Ground-state bootstrap of an anharmonic well in a magnetic field

A spinless particle of unit mass and charge moves in ℝ², with ħ = 1, in a uniform field B = 2 across the plane. H = ½(p − A)² + V, with A = ½B(−y, x) and
  V = −x² + 0.25x⁴ + 2y² + 0.5y⁴ + x²y² + 0.5y³.
Bound the ground energy E₀ on both sides.

Bounds, including those on V and trial energies, are rounded outwards (lower ones down, upper ones up). Widths, growth factors and percentages come from the printed numbers, and keep two significant digits.

Expanded,
  H = 0.5p_x² + 0.5p_y² − xp_y + yp_x + 0.25x⁴ + x²y² + 0.5y⁴ + 0.5y³ − 0.5x² + 2.5y².
Means are averaged over the symmetry x → −x with complex conjugation. The equations of motion are
  i[H, x] = p_x + y
  i[H, y] = p_y − x
  i[H, p_x] = p_y − x³ − 2xy² + x
  i[H, p_y] = −p_x − 2x²y − 2y³ − 1.5y² − 5y
and stationarity gives
  O = x: ⟨p_x⟩ + ⟨y⟩ = 0
  O = p_y: −⟨p_x⟩ − 2⟨x²y⟩ − 2⟨y³⟩ − 1.5⟨y²⟩ − 5⟨y⟩ = 0
  O = xy: ⟨xp_y⟩ + ⟨yp_x⟩ − ⟨x²⟩ + ⟨y²⟩ = 0
  O = xp_x: ⟨p_x²⟩ + ⟨xp_y⟩ + ⟨yp_x⟩ − ⟨x⁴⟩ − 2⟨x²y²⟩ + ⟨x²⟩ = 0
  O = yp_y: ⟨p_y²⟩ − ⟨xp_y⟩ − ⟨yp_x⟩ − 2⟨x²y²⟩ − 2⟨y⁴⟩ − 1.5⟨y³⟩ − 5⟨y²⟩ = 0
No operator lowers the ground energy, so ⟨O†[H, O]⟩ ≥ 0:
  O = x − iy: −⟨xp_y⟩ + ⟨yp_x⟩ + ⟨x²⟩ + ⟨y²⟩ + 1 ≥ 0
  O = p_x + ip_y: −⟨p_x²⟩ − ⟨p_y²⟩ + ⟨x³p_y⟩ − 2⟨x²yp_x⟩ + 2⟨xy²p_y⟩ − 2⟨y³p_x⟩ − 1.5⟨y²p_x⟩ − ⟨xp_y⟩ − 5⟨yp_x⟩ + 2.5⟨x²⟩ + 4⟨y²⟩ + 1.5⟨y⟩ + 2 ≥ 0
  O = p_x − ip_y: ⟨p_x²⟩ + ⟨p_y²⟩ − ⟨x³p_y⟩ + 2⟨x²yp_x⟩ − 2⟨xy²p_y⟩ + 2⟨y³p_x⟩ + 1.5⟨y²p_x⟩ + ⟨xp_y⟩ + 5⟨yp_x⟩ + 2.5⟨x²⟩ + 4⟨y²⟩ + 1.5⟨y⟩ + 2 ≥ 0
  O = p_x − ix: −⟨p_x²⟩ + ⟨xp_y⟩ − ⟨yp_x⟩ − ⟨x⁴⟩ − 2⟨x²y²⟩ + 2.5⟨x²⟩ + ⟨y²⟩ ≥ 0
  O = p_y − iy: −⟨p_y²⟩ + ⟨xp_y⟩ − ⟨yp_x⟩ − 2⟨x²y²⟩ − 2⟨y⁴⟩ − 1.5⟨y³⟩ + ⟨x²⟩ − 2⟨y²⟩ + 1.5⟨y⟩ + 3 ≥ 0
Products of x and p are Weyl-ordered.

The lowest Landau level and V ≥ −1.001, which a sum of squares proves, give E₀ ≥ −0.001. With mixed moments, H equals 0.64 + v†Gv, where the positive pivots of G's Gaussian elimination show that it is a sum of squares:
  v = (ip_y, p_x, y², ixy, x², y, ix, 1), G = [0.5, 0.288, 0.069, 0, 0.004, 1.35, −0.5, 0.012; 0.288, 0.5, 0, 0.146, 0, 0.5, −0.376, 0; 0.069, 0, 0.5, −0.018, 0.344, 0.25, −0.059, −0.703; 0, 0.146, −0.018, 0.312, −0.0009, −0.122, −0.034, −0.003; 0.004, 0, 0.344, −0.0009, 0.25, 0.034, −0.004, −0.513; 1.35, 0.5, 0.25, −0.122, 0.034, 3.906, −1.28, −0.004; −0.5, −0.376, −0.059, −0.034, −0.004, −1.28, 0.526, −0.01; 0.012, 0, −0.703, −0.003, −0.513, −0.004, −0.01, 1.086], pivots ≈ 0.50, 0.33, 0.49, 0.25, 0.0075, 0.028, 0.0024, 0.032
So E₀ ≥ 0.64.

By themselves, squares O†O with O above weight 2 add nothing, since their leading terms can't cancel. They count in the rows that impose both ⟨O†O⟩ ≥ 0 and ⟨O†[H, O]⟩ ≥ 0. The weights are 1 for x and y and 2 for each momentum. The table has the least and greatest ⟨H⟩ that the constraints allow, for all O up to a weight, from exactly checked semidefinite duals. The width between them is relative to E₀ − min V ≈ 2.27.

constraints | free moments | lower | upper | width | seconds
squares only | 16 | 0.68 | none | — | 0.02
both, weight 2 | 13 | 0.68 | 1.54 | 0.38 | 0.04
both, weight 3 | 27 | 1.242 | 1.40 | 0.070 | 0.1
both, weight 4 | 43 | 1.27002 | 1.2800 | 0.0044 | 0.5
both, weight 5 | 70 | 1.27023475 | 1.270249 | 6.3×10⁻⁶ | 3
both, weight 6 | 99 | 1.27023558 | 1.27023560 | 8.8×10⁻⁹ | 13

A trial state with 46 oscillator states a mode gives E₀ ≤ 1.27023559. With constraints left out at weight 4, each bound's distance from the opposite end of the best interval, [1.27023558, 1.27023559], grows by the factor in brackets:

restriction | lower | upper
momenta appear in no product | 1.214 (×260) | 1.48 (×21)
no product of two momenta | 1.2678 (×11) | 1.326 (×5.7)
no O above weight 2 mixes variables | 1.258 (×57) | 1.349 (×8.1)
⟨O†[H, O]⟩ ≥ 0 only to weight 3, stationarity kept | 1.243 (×130) | 1.40 (×13)
⟨O†O⟩ only to weight 3 | 1.2675 (×13) | 1.338 (×6.9)

With ⟨H⟩ at most the trial state's energy, the constraints bound other means, beside uncertified values.

mean of | certified at weight 4 | an optimum with squares only
L = xp_y − yp_x | [0.5766, 0.5847] | 1.41
x² + y² | [1.1181, 1.1250] | 1.99
y | [−0.03707, −0.03695] | −0.028
x² − y² | [0.7894, 0.7965] | 1.67
(x² + y²)² | [2.296, 2.315] | 3.98

The trial states (x + iy)ᵐ exp(−(x² + y²)/4v) have energies
  m = 0: 0.25/v + 2v + 3.25v² ≤ 1.702 at v = 0.26
  m = 1: 0.5/v − 1 + 4v + 9.75v² ≤ 2.605 at v = 0.24
At B = 0, weight 4 and a trial state put the ground energy in [0.97766, 0.97794], so the diamagnetic shift is in [0.292295, 0.292576]. Keeping the zero-field state adds B²⟨x² + y²⟩/8 ≈ 0.572, which is 96% above the shift's upper bound. In other fields, at weight 4:

B | E₀ | ⟨xp_y − yp_x⟩
1 | [1.055, 1.072] | [0.257, 0.287]
3 | [1.581, 1.605] | [0.99, 1.15]
4 | [1.948, 1.979] | [1.55, 1.94]